Zero-range trimers of one atom each of ¹⁷⁴Yb, ⁴¹K and ⁴⁰K

One atom each of ¹⁷⁴Yb, ⁴¹K and ⁴⁰K are at rest in the continuum, with orbital angular momentum L = 0. Units are such that ħ²/2m = 20/87, 40/41 and 1. The ¹⁷⁴Yb–⁴⁰K and ⁴¹K–⁴⁰K pairs alone have zero-range s-wave forces, which act only while the third particle's wave number q is below Λ = 1. The scattering length is a₁ = −20, −200, −3000, ∞, 5000, 200 or 40 for the first, with a₂ = 200. Enclose the trimers' energies E = −B.

Bounds and ranges are rounded outwards (lower ends down, upper ends up), with λ and each entry of Schur's maximum rounded up. Percentage excesses come from the printed bounds.

Counting levels. Below the dimer threshold, the number of levels under −B equals the number of eigenvalues above 1 of the Skorniakov–Ter-Martirosian kernel K(q, q′) on 0 < q < Λ (Birman–Schwinger). With k = ħ²/2m, a pair ij and its spectator l have kinetic energy κp² + νq², where κ = kᵢ + kⱼ and ν = kₗ + kᵢkⱼ/κ, and d(q) is the pair's inverse scattering amplitude. Passing a particle k from a pair κ to a pair κ′ contributes w/(π sin φ) times the Legendre function Q₀(z) = artanh(1/z), where sin φ = k/√(κκ′) and w counts the exchanges:
¹⁷⁴Yb–⁴⁰K has κ = 107/87 and ν ≈ 1.163, so d₁(q) = √(0.9452q² + (87/107)B) − 1/a₁;
⁴¹K–⁴⁰K has κ = 81/41 and ν ≈ 0.7237, so d₂(q) = √(0.3663q² + (41/81)B) − 1/a₂;
w = 1 and sin φ ≈ 0.6415 give K₁₂ ≈ 0.4962 Q₀[((81/41)q² + (107/87)q′² + B)/(2qq′)]/√(d₁(q) d₂(q′)).
K is symmetric, and its other blocks vanish. These decimals are rounded, and everything is calculated from the unrounded κ, ν and sin φ.

Scale invariance. At B = 1/a = 0 and without the cut-off, each block multiplies q^(is − 1/2) by 2w sinh(φs)/[s sin 2φ cosh(πs/2)], with q measured in units of √κ. At s = 0 these form the matrix [0, 1.4153; 1.4153, 0], whose top eigenvalue is at most λ = 1.416. It falls to 1 at s₀ ∈ [0.58632, 0.58633], so when every a is infinite there is an Efimov tower, with energy ratios tending to exp(2π/s₀) ≈ 4.51×10⁴. Since Q₀ is positive and falls as B grows, Schur's test rules out levels below −B if d(q) ≥ λq√(ν/κ) for all q < Λ. Take a₁ = −200, where the threshold is at B ≈ 4.939×10⁻⁵. The worst q is Λ, so B ≤ max of κ(λΛ√(ν/κ) + 1/a)² − νΛ², that is of 1.16 and 0.745.

Sharper tests. A trace of K² or K⁴ below 1 also excludes levels. For two-sided bounds, K is interpolated at n Gauss points on each of about 10 panels (more at shallower depths). Analyticity bounds the error in the Hilbert–Schmidt norm by a δ ∝ 3⁻ⁿ, and no eigenvalue moves by more. For the lowest level:
test | B ≥ | B ≤ | its excess over the best lower bound | time
Schur's test | – | 1.16 | 1.9×10⁵% | <0.01 s
tr K² < 1 | – | 0.0204 | 3273% | 0.06 s
tr K⁴ < 1 | – | 0.00481 | 695% | 0.08 s
n = 7, δ ≈ 0.19 | – | 0.0110 | 1719% | 0.06 s
n = 10, δ ≈ 0.0070 | 0.00052 | 0.00079 | 31% | 0.2 s
n = 14, δ ≈ 8.7×10⁻⁵ | 0.0006037 | 0.0006059 | 0.19% | 0.2 s
n = 19, δ ≈ 3.6×10⁻⁷ | 0.000604778 | 0.000604793 | 0.0025% | 0.3 s
At that level K's largest eigenvalues in size are about −1.000, 1.000, 0.460, −0.460 and 0.193; all but the 1 are slack in the traces. As the depth below threshold shrinks, the three highest eigenvalues rise (uncertified; the trace runs over all, unrounded):
depth | first | second | third | tr K²
0.06 | 0.5385 | 0.1018 | 0.0204 | 0.6015
0.006 | 0.8157 | 0.2720 | 0.0874 | 1.496
0.0006 | 0.9953 | 0.4542 | 0.1897 | 2.482
6×10⁻⁵ | 1.110 | 0.6074 | 0.2951 | 3.429
6×10⁻⁶ | 1.175 | 0.6999 | 0.3607 | 4.092
6×10⁻⁸ | 1.215 | 0.7499 | 0.3934 | 4.495
6×10⁻¹⁰ | 1.219 | 0.7552 | 0.3967 | 4.540

The spectrum, with n = 19 (14 for the last column) and up to five levels. Depths are measured from the threshold.
a₁ | threshold B | depths of the levels | any other is shallower than
−20 | 4.939×10⁻⁵ | none found | 5×10⁻⁹
−200 | 4.939×10⁻⁵ | [0.0005553, 0.0005555] | 5×10⁻⁹
−3000 | 4.939×10⁻⁵ | [0.0007606, 0.0007607] | 5×10⁻⁹
∞ | 4.939×10⁻⁵ | [0.0007765, 0.0007766] | 5×10⁻⁹
5000 | 4.939×10⁻⁵ | [0.0007861, 0.0007862] | 5×10⁻⁹
200 | 4.939×10⁻⁵ | [0.001035, 0.001036] | 5×10⁻⁹
40 | 0.0007687 | [0.001744, 0.001745] | 8×10⁻⁸